Ranking 4 shapes of H₆⁵⁺

Shape I: Sites 1–6 are fixed at (0,0,2), (1,1,1), (2,0,0), (2,0,2), (3,1,1) and (4,2,2), in units of 1.6/√3.
Shape II: Sites 1–6 are fixed at (0,2,0), (1,1,1), (2,0,0), (2,2,0), (2,2,2) and (3,3,1), in units of 1.6/√3.
Shape III: Sites 1–6 are fixed at (0,0,1), (1,1,0), (1,1,2), (2,2,1), (2,2,3) and (3,3,2), in units of 1.6/√3.
Shape IV: Sites 1–6 are fixed at (0,1,1), (1,0,0), (1,0,2), (2,1,1), (3,0,0) and (3,2,2), in units of 1.6/√3.
Each site holds a proton. An electron in ℝ³ has H = −½Δ − Σ Zᵢ/rᵢ in atomic units, Zᵢ being the 6 charges and rᵢ its distances to them. How do I, II, III and IV rank by the ground energy E, and by E + U with the nuclear repulsion U?

Bounds are rounded outwards (lower ones down, upper ones up). Differences and the percentage come from the printed bounds.

First, each one's point group, its repulsion, and the upper bound from an atomic orbital exp(−Zᵢrᵢ) on the best site:
I (C₁): U = 6/1.6 + 3/√(10.24/3) + 2/√(20.48/3) + 2/√(28.16/3) + 1/3.2 + 1/√(51.2/3) is in [7.346615, 7.346616]. Site 2 feels the potential 3/1.6 + 1/1.85 + 1/3.06 ≈ 2.74, and gives E ≤ −3.00.
II (Cs): U = 6/1.6 + 3/√(10.24/3) + 4/√(20.48/3) + 2/√(28.16/3) is in [7.557519, 7.557520]. Site 4 feels the potential 2/1.6 + 3/1.85 ≈ 2.87, and gives E ≤ −3.12.
III (C₂h): U = 7/1.6 + 2/√(10.24/3) + 2/√(20.48/3) + 1/√(28.16/3) + 2/3.2 + 1/√(48.64/3) is in [7.422742, 7.422743]. Site 3 feels the potential 3/1.6 + 1/1.85 + 1/2.61 ≈ 2.80, and gives E ≤ −3.05.
IV (C₁): U = 6/1.6 + 3/√(10.24/3) + 3/√(20.48/3) + 2/√(28.16/3) + 1/3.2 is in [7.487287, 7.487288]. Site 4 feels the potential 4/1.6 + 1/1.85 ≈ 3.04, and gives E ≤ −3.23.

By Lieb's monotonicity theorem, E can't fall if none of the 15 distances shrinks. No matching of equal nuclei does that for any two of I, II, III and IV.

Write E = −k²/2. Relative to −½Δ + k²/2, each k/rᵢ has the eigenvalue 1/n on the nth shell of Sturmians (hydrogen orbitals with exponent k) about its site. Raising these to 1/(N+1) past shell N can only strengthen the attraction, and dropping them only weaken it, so finite matrices enclose E (Birman–Schwinger). The table has these enclosures, and how many of the 6 pairs they order.
N | I | II | III | IV | by E | by E+U | time
2 | [−4.09, −2.40] | [−4.09, −2.44] | [−4.07, −2.34] | [−4.10, −2.43] | 0 | 0 | 0.1 s
4 | [−3.59, −3.35] | [−3.64, −3.49] | [−3.54, −3.32] | [−3.64, −3.46] | 0 | 0 | 0.3 s
6 | [−3.556, −3.520] | [−3.613, −3.586] | [−3.506, −3.470] | [−3.608, −3.580] | 5 | 5 | 1.1 s
8 | [−3.549, −3.535] | [−3.607, −3.594] | [−3.499, −3.484] | [−3.602, −3.589] | 5 | 6 | 4.5 s

N = 8 leaves open II/IV in E. The ground state is invariant under its point group, and the same shells give a floor ρ under the second invariant level. So an invariant Gaussian trial function with variance σ² has Temple's E ≥ ⟨H⟩ − σ²/(ρ − ⟨H⟩).
II: 441 functions (38 s) give E ≤ ⟨H⟩ ≤ −3.6024261 and σ² ≤ 4.95×10⁻⁵; with ρ = −2.83, E(II) ≥ −3.6024261 − 4.95×10⁻⁵/0.7724261 ≥ −3.602491.
IV: 678 functions (46 s) give E ≤ ⟨H⟩ ≤ −3.5972560 and σ² ≤ 4.74×10⁻⁵; with ρ = −2.81, E(IV) ≥ −3.5972560 − 4.74×10⁻⁵/0.787256 ≥ −3.597317.

With the best bounds above, the differences in E are IV − II in [0.00510, 0.00524], I − IV in [0.048, 0.063] and III − I in [0.036, 0.065]. So II < IV < I < III. The widest enclosure is 15% of the least difference between II and III, 0.1034261. Despite a smaller U, I binds the electron better than III. The single orbitals wrongly put III below I and IV below II. The differences in E + U are IV − I in [0.078, 0.093], III − IV in [0.033, 0.049] and II − III in [0.016, 0.032]. So I < IV < III < II. IV beats III although its nuclei repel more.